Cutting a C₁₈H₁₄ hydrocarbon with three hexagons into fragments: lower bounds in the extended Hubbard model

The molecule is C₁₈H₁₄, with the SMILES C=Cc1ccc(-c2cccc3ccccc23)cc1. Its 18 carbons, numbered in that order, have one π orbital each, and the 20 bonds are 1–2–…–16, 17–18, 3–18, 6–17, 7–16 and 11–16. The Hamiltonian is H = −t Σ hᵢⱼ + U Σ nᵢ↑nᵢ↓ + V Σ (nᵢ − 1)(nⱼ − 1), where hᵢⱼ = Σσ (c†ᵢσ cⱼσ + h.c.) hops along a bond. Here t = 1, U = 6 and V = 1 on the bonds, so energies are in units of t.

We bound E₀, the lowest energy of this finite lattice model with 18 π electrons, using interacting pieces of at most six atoms.

Bounds are rounded outwards (lower ones down, upper ones up). Gaps and percentages come from the printed numbers.

From above, the best determinant found, which breaks spin symmetry with |n↑ − n↓| up to 0.92, gives −7.540 and a matrix-product state of bond dimension 200 gives E₀ ≤ −9.512, with a hopping energy of −17.1. For a lower bound, put xᵢ = nᵢ − 1 and qᵢ = xᵢ²/2. Since Σxᵢ = 0, the on-site terms equal 6Σqᵢ. If H is cut into pieces, E₀ is at least the sum of their lowest eigenvalues, each taken over all electron numbers N and spins S (Anderson's bound).

Start with the bonds. Each term is shared equally among those of the 20 pieces that contain it. Like pieces share a row.

piece | how many | N, S | energy ≥
−h₁₂ + 6q₁ + 3q₂ + x₁x₂ | 1 | 2, 0 | −0.9076
−h₂₃ + 3q₂ + 2q₃ + x₂x₃ | 9 | 2, 0 | −1.3861
−h₄₅ + 3(q₄ + q₅) + x₄x₅ | 7 | 2, 0 | −1.2361
−h₆₇ + 2(q₆ + q₇) + x₆x₇ | 3 | 2, 0 | −1.5616

So E₀ ≥ −0.9076 − 9×1.3861 − 7×1.2361 − 3×1.5616 = −26.7200. The pieces' ground states disagree: ⟨q₂⟩ is 0.085 in {1, 2} but 0.162 in {2, 3} (the symmetry-averaged trial state has 0.073). Moving a little of a term to the piece where it contributes the higher energy raises the sum.

The next table tunes the shares, then adds a free-electron piece that spans the whole graph (its minimum is −Σ|one-electron levels|), and then lets overlapping pieces trade terms Sᵢ·Sⱼ, xᵢxⱼ and longer hops that cancel in the sum. A piece that lies inside a larger one is dropped. A linking piece is a bond that those rings miss, with its neighbours if that makes at most six.

pieces | how many | atoms in each | equal | tuned | free piece | trades | gap/hopping energy | seconds
bonds | 20 | 2 | −26.72 | −26.47 | −20.03 | −20.03 | 62% | 3.0
stars (an atom and its neighbours) | 17 | 3–4 | −14.75 | −11.85 | −11.85 | −11.79 | 13% | 4.2
connected triples | 27 | 3 | −16.41 | −13.72 | −13.68 | −13.66 | 24% | 8.5
hexagons with linking pieces | 5 | 5–6 | −12.40 | −11.14 | −11.14 | −11.05 | 9.0% | 15
connected sets of four | 42 | 4 | −15.94 | −11.41 | −11.41 | −11.11 | 9.3% | 49
bonds with all their neighbours | 19 | 4–6 | −14.25 | −11.05 | −11.05 | −10.77 | 7.4% | 48

For the bonds with all their neighbours, the three steps remove 68%, 0% and 6% of the equal shares' gap.

Here is a whole certificate on the hexagons with linking pieces, with the shares from the column “tuned” rounded. A piece's slack is its mean in the trial state less its bound.

piece | copies | N, S | energy ≥ | slack
−(h₁₂ + h₂₃) − 0.3(h₃₄ + h₃,₁₈) + 6(q₁ + q₂) + 4.8q₃ + 0.2(q₄ + q₁₈) + x₁x₂ + x₂x₃ + 0.9(x₃x₄ + x₃x₁₈) | 1 | 4, 0 or 6, 0 | −1.370 | 0.101
−0.7(h₃₄ + h₃,₁₈ + h₅₆ + h₆,₁₇) − (h₄₅ + h₁₇,₁₈) + 1.2q₃ + 5.8(q₄ + q₅ + q₁₇ + q₁₈) + 1.1q₆ + 0.1(x₃x₄ + x₃x₁₈ + x₅x₆ + x₆x₁₇) + x₄x₅ + x₁₇x₁₈ | 1 | 6, 0 | −2.593 | 0.203
−0.3(h₅₆ + h₆,₁₇) − h₆₇ − 0.5h₇₈ − 0.9h₇,₁₆ + 0.2(q₅ + q₁₇) + 4.9q₆ + 6.4q₇ + 0.1q₈ + 1.7q₁₆ + 0.9(x₅x₆ + x₆x₁₇) + x₆x₇ + 0.7x₇x₈ + 1.2x₇x₁₆ | 1 | 5, 1/2 or 7, 1/2 | −1.723 | 0.511
−0.5h₇₈ − 0.1h₇,₁₆ − (h₈₉ + h₉,₁₀ + h₁₀,₁₁) − 0.3h₁₁,₁₆ − 0.4q₇ + 5.9q₈ + 6(q₉ + q₁₀) + 3q₁₁ + 0.9q₁₆ + 0.3x₇x₈ − 0.2x₇x₁₆ + x₈x₉ + x₉x₁₀ + x₁₀x₁₁ + 0.5x₁₁x₁₆ | 1 | 5, 1/2 or 7, 1/2 | −2.222 | 0.360
−(h₁₁,₁₂ + h₁₂,₁₃ + h₁₃,₁₄ + h₁₄,₁₅ + h₁₅,₁₆) − 0.7h₁₁,₁₆ + 3q₁₁ + 6(q₁₂ + q₁₃ + q₁₄ + q₁₅) + 3.4q₁₆ + x₁₁x₁₂ + x₁₂x₁₃ + x₁₃x₁₄ + x₁₄x₁₅ + x₁₅x₁₆ + 0.5x₁₁x₁₆ | 1 | 6, 0 | −3.278 | 0.500

So E₀ ≥ −1.370 − 2.593 − 1.723 − 2.222 − 3.278 = −11.186. The slacks add up to 1.675, which is this certificate's gap up to rounding, and 31% of that lies in the piece on {5, 6, 7, 8, 16, 17}. The best entry in the table of all the cuts gives −10.77 ≤ E₀ ≤ −9.512.